Two electrons in a tilted box with a barrier, in one dimension

Two electrons (ħ = m = 1) move in the continuum between hard walls at x = ±5, in the potential v(x) = 0.1x + 0.5χ[0.25, 0.75], where χ is 1 on its interval and 0 elsewhere. They have the softened Coulomb repulsion w(r) = 1/√(r² + 0.25). E is the lowest singlet, and E′ the lowest triplet.

Bounds, including those on w, one-electron levels and Onsager's cost, are rounded outwards (lower ones down, upper ones up). Gaps come from the printed numbers.

The lowest one-electron levels are:
orbital | free wavenumber | energy to first order in v | certified at least
1 | (1/10)π | 0.049 + 0.049 | −0.095
2 | (1/5)π | 0.197 + 0.005 | 0.256
3 | (3/10)π | 0.444 + 0.039 | 0.478
4 | (2/5)π | 0.790 + 0.018 | 0.861
5 | (1/2)π | 1.234 + 0.025 | 1.251
Dropping w gives E ≥ −2 × 0.095 = −0.190, and w ≥ w(10) ≥ 0.099 raises that to −0.091.

Onsager: w is positive definite, so the two electrons with countercharges 0.7 and 0.4 at −3 and 1 have energy ≥ 0, self-terms included. In place of their repulsion, v gains 0.7w(|x + 3|) + 0.4w(|x − 1|), at a cost of ½(2 + 0.7² + 0.4²)w(0) + 0.28w(4) ≤ 2.720. The new levels give E ≥ 2 × 0.708 − 2.720 = −1.304, worse than dropping w.

A preliminary trial state gives E ≤ 0.47. Bazley's inequality w ≥ P[P(w + c)⁻¹P]⁻¹P − c holds for any projection P and shift c > 0. If P keeps the orbital products with energy under the cutoff 0.47 + c, all others stay at or above 0.47, and a finite matrix gives the bound. For the orbitals (1,1) alone, ⟨w⟩ ≈ 0.994 would become 1/1.031 − 0.2 ≈ 0.770 at c = 0.2. The cutoff 0.67 keeps (1,1), (1,2), (1,3) and (2,2), where 1/(w + 0.2) ≈ [[1.031, −0.194, −0.076, −0.237], [−0.194, 1.373, 0.589, 0.231], [−0.076, 0.589, 1.854, 0.209], [−0.237, 0.231, 0.209, 1.490]]. From unrounded entries and orbital energies, H becomes [[0.6367, 0.1271, −0.0148, 0.1453], [0.1271, 0.8341, −0.2629, −0.0779], [−0.0148, −0.2629, 0.8116, −0.0499], [0.1453, −0.0779, −0.0499, 1.0270]], which gives 0.460. The best trial state's main configurations in the first eight orbitals have these uncertified weights.
orbitals | energy | in that matrix's lowest state | in the best trial state
(1,2) | −0.095 + 0.256 = 0.161 | 0.3421 | 0.3622
(1,1) | −2 × 0.095 = −0.190 | 0.3767 | 0.3278
(1,3) | −0.095 + 0.478 = 0.383 | 0.2041 | 0.2246
(2,2) | 2 × 0.256 = 0.512 | 0.0771 | 0.0792
(2,3) | 0.256 + 0.478 = 0.734 | left out | 0.0026
(1,4) | −0.095 + 0.861 = 0.766 | left out | 0.0018
(1,5) | −0.095 + 1.251 = 1.156 | left out | 0.0010
all others | – | under 0.0005 | 0.0008

Rayleigh–Ritz gives upper bounds, and gaps are relative to w's effect, 0.654.
c | cutoff | states | lower | upper | gap | time
0.2 | 0.67 | 4 | 0.4607 | 0.4697 | 1.4% | 20 ms
1 | 1.47 | 10 | 0.4636 | 0.4655 | 0.29% | 20 ms
3 | 3.47 | 26 | 0.46431 | 0.46468 | 0.057% | 20 ms
10 | 10.47 | 81 | 0.464439 | 0.464467 | 0.0043% | 30 ms
30 | 30.47 | 238 | 0.4644456 | 0.4644512 | 0.00086% | 60 ms
At the fixed cutoff 10.47, c = 0.5 gives 0.464301, c = 5 gives 0.464420, c = 10 gives 0.464439 and c = 11 gives only the omitted states' 10.47 − 11 = −0.53. Altogether 0.4644456 ≤ E ≤ 0.4644512.

The same method encloses the other state.
state | bound without w | main orbitals and weight | lower | upper | minus E
lowest triplet | 0.161 | (1,2), 79% | 0.485207 | 0.485220 | [0.0207558, 0.0207744]

Other repulsions give:
w | E | E′ − E
0.1/√(r² + 0.25) | [−0.09266, −0.09265] | [0.29356, 0.29358]
0.25/√(r² + 0.25) | [0.04134, 0.04135] | [0.21460, 0.21463]
0.5/√(r² + 0.25) | [0.22932, 0.22933] | [0.11066, 0.11069]
1.5/√(r² + 0.25) | [0.60598, 0.60599] | [0.00475, 0.00478]